BC¹⁰⁺ at a bond length of 3, 4dσ state: a lower bound for an excited state, by cutting at its nodes

An electron moves around two fixed nuclei on the z axis: A, of charge 6, at z = −1.5, and B, of charge 5, at z = 1.5. Its distances are a from A and b from B. In atomic units, without the constant Coulomb energy between A and B,
  H = −∇²/2 + V, with V = −6/a − 5/b.
Use the prolate spheroidal coordinates λ = (a + b)/3 and μ = (a − b)/3, and let p = λ² − μ², so that λ ≥ 1, −1 ≤ μ ≤ 1 and V = 2μ/(3p) − 22λ/(3p). The eigenfunctions with angular momentum 0 about the axis can be taken to be a function of λ times a function of μ. E is the energy of the one with one node in λ and two nodes in μ, named here by its united-atom limit. Numerically, E ≈ −3.66357 (computed). The task is to prove E ≥ −3.67 without a basis set.

On functions of λ and μ, 4.5p(H + 3.67) acts as the sum of
  L = −(λ² − 1)∂²/∂λ² − 2λ∂/∂λ + 16.515λ² − 33λ and
  M = −(1 − μ²)∂²/∂μ² + 2μ∂/∂μ + 3μ − 16.515μ².
Let F be L's eigenvalue with one node, and G be M's with two nodes. If −3.67 is replaced by a higher energy, F + G falls, because p > 0, and it vanishes at E. So the claim is that F + G ≥ 0. Numerically F ≈ 0.4535 and G ≈ −0.3999, so the two lower bounds can afford to lose 0.0536 between them.

To bound an eigenvalue with n nodes, cut the range at any n points. Vanishing there is n conditions, so by the min–max principle the eigenvalue is at least the lowest of the pieces' own lowest eigenvalues, for functions that vanish at the cuts. Nothing is lost if the cuts are at the true nodes. By Barta's inequality, a piece's lowest eigenvalue is at least the infimum of w = Lφ/φ, or Mφ/φ, for any smooth φ that is positive inside it. Take φ to be exp(−S) times a factor that vanishes at the cuts, with separate coefficients in S on each piece. Each round works on one variable, and first tries moving its cuts, if any are free to move. If there are none, or that wins back too little of the loss, it adds a term instead. The terms to try are drawn at random from a short list, with some constants sized from the computed mean of λ on its outermost piece. They are judged by the total over the pieces, since moving the cuts can share out a gain. Optimized values are only computed. The losses come from the printed numbers, as does the final percentage, which is rounded up.

A hydrogen-like 4d orbital with this energy has its radial node at r ≈ 1.11. At that distance from the axis in the midplane, λ = √(1 + 4r²/9), so first cut at λ = 1.2.
On 1 ≤ λ ≤ 1.2, with φ = (1.2 − λ) exp(−αλ),
  w = −α²(λ² − 1) + (2α − 33)λ + 16.515λ² − 2α(λ² − 1)/(1.2 − λ) + 2λ/(1.2 − λ).
The best choice is α ≈ 2.67, for which inf w ≈ −1.22.
On λ ≥ 1.2, with φ = (λ − 1.2) exp(−αλ),
  w = −α²(λ² − 1) + (2α − 33)λ + 16.515λ² + 2α(λ² − 1)/(λ − 1.2) − 2λ/(λ − 1.2).
The best choice is α ≈ 3.13, for which inf w ≈ 0.59.

First cut μ at the nodes of the united atom's spherical harmonic, μ = −0.58 and 0.58. With only μ in S, some piece has no bound (computed), so include μ² too.
On −1 ≤ μ ≤ −0.58, with φ = (−0.58 − μ) exp(−αμ − βμ²),
  w = 2β(1 − μ²) + (3 − 2α)μ − (4β + 16.515)μ² − 2α(1 − μ²)/(−0.58 − μ) − 2μ/(−0.58 − μ) − 4βμ(1 − μ²)/(−0.58 − μ) − (1 − μ²)(α + 2βμ)².
The best choice is α ≈ −0.912 and β ≈ −1.53, for which inf w ≈ −10.6.
On −0.58 ≤ μ ≤ 0.58, with φ = (0.58 + μ)(0.58 − μ) exp(−αμ − βμ²),
  w = 2β(1 − μ²) + (3 − 2α)μ − (4β + 16.515)μ² − (6μ² − 2)/((0.58 + μ)(0.58 − μ)) − 4αμ(1 − μ²)/((0.58 + μ)(0.58 − μ)) − 8βμ²(1 − μ²)/((0.58 + μ)(0.58 − μ)) − (1 − μ²)(α + 2βμ)².
The best choice is α ≈ 0.210 and β ≈ −0.458, for which inf w ≈ 4.8.
On 0.58 ≤ μ ≤ 1, with φ = (μ − 0.58) exp(−αμ − βμ²),
  w = 2β(1 − μ²) + (3 − 2α)μ − (4β + 16.515)μ² + 2α(1 − μ²)/(μ − 0.58) + 2μ/(μ − 0.58) + 4βμ(1 − μ²)/(μ − 0.58) − (1 − μ²)(α + 2βμ)².
The best choice is α ≈ 0.552 and β ≈ −1.22, for which inf w ≈ −5.0.

Round 1. The bounds lose 1.7 on F and 10 on G, so work on G. The lowest piece is −1 ≤ μ ≤ −0.58. A piece's level rises as it shrinks, so adjust the cuts numerically, towards equal bounds. Rounded, the new cuts are at μ = −0.842 and 0.759, and inf w on the pieces is −0.83, −0.86 and −0.85.

Round 2. The bounds lose 1.7 on F and 0.46 on G, so work on F. The lowest piece is 1 ≤ λ ≤ 1.2. A piece's level rises as it shrinks, so adjust the cut numerically, towards equal bounds. Rounded, the new cut is at λ = 1.184, and inf w on the pieces is 0.02 and 0.02.

Round 3. The bounds lose 0.43 on F and 0.46 on G, so work on G. An attempt to move the cuts gains little. The piece whose bound is furthest below its own computed level is −0.842 ≤ μ ≤ 0.759, where the best S is about 0.706μ − 1.24μ², for which w is 6.64, −0.84, −0.03, −0.04 and −0.72 at μ = −0.8, −0.4, 0, 0.3 and 0.6. Try another term in S:
  term | inf w on each piece
  μ⁴ | −0.82, −0.75, −0.83
  ln(2 − μ) | −0.82, −0.53, −0.83
  ln(1 + μ²) | −0.82, −0.64, −0.83
  μ³ | −0.82, −0.40, −0.83
  ln(2 + μ) | −0.82, −0.41, −0.83
Keep μ³, which has the highest total, so that S = αμ + βμ² + γμ³.

Round 4. The bounds lose 0.43 on F and 0.43 on G, so work on F. An attempt to move the cut gains little. The piece whose bound is furthest below its own computed level is λ ≥ 1.184, where the best S is about 3.17λ, for which w is 7.35, 0.82, 0.03, 4.73 and 36.86 at λ = 1.21, 1.37, 1.68, 2.45 and 3.97. Try another term in S:
  term | inf w on each piece
  ln(3 + λ) | 0.08, 0.33
  λ³ | 0.07, 0.02
  1/(1 + λ) | 0.08, 0.65
On the unbounded piece, λ² or λ³ would send w to −∞, so neither is ever used there, and the last entry in such a row is just the old bound.
Keep 1/(1 + λ), which has the highest total, so that S = αλ + β/(1 + λ).

Round 5. The bounds lose 0.37 on F and 0.43 on G, so work on G. The lowest piece is 0.759 ≤ μ ≤ 1. A piece's level rises as it shrinks, so adjust the cuts numerically, towards equal bounds. Rounded, the new cuts are at μ = −0.8451 and 0.7668, and inf w on the pieces is −0.478, −0.480 and −0.478.

Round 6. The bounds lose 0.37 on F and 0.080 on G, so work on F. The lowest piece is 1 ≤ λ ≤ 1.184. A piece's level rises as it shrinks, so adjust the cut numerically, towards equal bounds. Rounded, the new cut is at λ = 1.1801, and inf w on the pieces is 0.418 and 0.421.

Round 7. The bounds lose 0.036 on F and 0.080 on G, so work on G. An attempt to move the cuts gains little. The piece whose bound is furthest below its own computed level is −0.8451 ≤ μ ≤ 0.7668, where the best S is about 0.7235μ − 1.3854μ² − 0.34μ³, for which w is −0.404, −0.470, −0.383, −0.477 and 1.586 at μ = −0.8, −0.4, 0, 0.3 and 0.6. Try another term in S:
  term | inf w on each piece
  μ⁶ | −0.478, −0.479, −0.477
  1/(2 − μ) | −0.478, −0.429, −0.477
  ln(1 + μ²) | −0.478, −0.425, −0.477
  1/(2 + μ) | −0.478, −0.475, −0.477
  ln(2 + μ) | −0.478, −0.473, −0.477
Keep ln(1 + μ²), which has the highest total, so that S = αμ + βμ² + γμ³ + δ ln(1 + μ²).

Round 8. The bounds lose 0.036 on F and 0.078 on G, so work on G. The lowest piece is −1 ≤ μ ≤ −0.8451. A piece's level rises as it shrinks, so adjust the cuts numerically, towards equal bounds. Rounded, the new cuts are at μ = −0.8455 and 0.7676, and inf w on the pieces is −0.432, −0.439 and −0.439.

Round 9. The bounds lose 0.036 on F and 0.039 on G, so work on G. An attempt to move the cuts gains little. The piece whose bound is furthest below its own computed level is −0.8455 ≤ μ ≤ 0.7676, where the best S is about 0.77041μ − 1.0413μ² − 0.22μ³ − 0.29 ln(1 + μ²), for which w is −0.348, −0.437, −0.359, −0.399 and −0.031 at μ = −0.8, −0.4, 0, 0.3 and 0.6. Try another term in S:
  term | inf w on each piece
  μ⁴ | −0.432, −0.417, −0.439
  μ⁶ | −0.432, −0.419, −0.439
  1/(2 + μ) | −0.432, −0.416, −0.439
  ln(2 − μ) | −0.432, −0.430, −0.439
Keep 1/(2 + μ), which has the highest total, so that S = αμ + βμ² + γμ³ + δ ln(1 + μ²) + η/(2 + μ).

Round 10. The bounds lose 0.036 on F and 0.039 on G, so work on G. The lowest piece is 0.7676 ≤ μ ≤ 1. A piece's level rises as it shrinks, so adjust the cuts numerically, towards equal bounds. Rounded, the new cuts are at μ = −0.8456 and 0.768, and inf w on the pieces is −0.4211, −0.4190 and −0.4204.

Round 11. The bounds lose 0.036 on F and 0.021 on G, so work on F. An attempt to move the cut gains little. The piece whose bound is furthest below its own computed level is λ ≥ 1.1801, where the best S is about 3.6431λ + 3.03/(1 + λ), for which w is 0.484, 0.480, 0.425, 1.022 and 9.430 at λ = 1.21, 1.36, 1.67, 2.45 and 3.97. Try another term in S:
  term | inf w on each piece
  ln(λ) | 0.418, 0.458
  λ² | 0.418, 0.421
  1/(3 + λ) | 0.419, 0.471
Keep 1/(3 + λ), which has the highest total, so that S = αλ + β/(1 + λ) + γ/(3 + λ).

Round 12. The bounds lose 0.035 on F and 0.021 on G, so work on F. The lowest piece is 1 ≤ λ ≤ 1.1801. A piece's level rises as it shrinks, so adjust the cut numerically, towards equal bounds. Rounded, the new cut is at λ = 1.17971, and inf w on the pieces is 0.4532 and 0.4530.

The bounds are now about 0.4530 and −0.4211, whose sum is safely positive. So it is enough to prove F ≥ 0.44 and G ≥ −0.44. On each piece, try subsets of the terms, and keep the fewest that leave room for rounding. Round their coefficients one at a time, optimizing the rest again. With these rounded coefficients, each piece's inequality is one for a polynomial on an interval, and is proved by Bernstein subdivision:
  1 ≤ λ ≤ 1.17971: φ = (1.17971 − λ) exp(−S) with S = 3.579λ + 2.7/(1 + λ) gives w ≥ 0.44
  λ ≥ 1.17971: φ = (λ − 1.17971) exp(−S) with S = 3.895λ + 1.2/(1 + λ) + 11/(3 + λ) gives w ≥ 0.44
  −1 ≤ μ ≤ −0.8456: φ = (−0.8456 − μ) exp(−S) with S = −2.77 ln(1 + μ²) − 0.3/(2 + μ) gives w ≥ −0.44
  −0.8456 ≤ μ ≤ 0.768: φ = (0.8456 + μ)(0.768 − μ) exp(−S) with S = 0.57μ − 0.86μ² − 0.3μ³ − 0.4 ln(1 + μ²) − 0.8/(2 + μ) gives w ≥ −0.44
  0.768 ≤ μ ≤ 1: φ = (μ − 0.768) exp(−S) with S = −1.55μ² + 0.29μ³ gives w ≥ −0.44
Hence F + G ≥ 0, and E ≥ −3.67, which is within 0.18% of the computed E.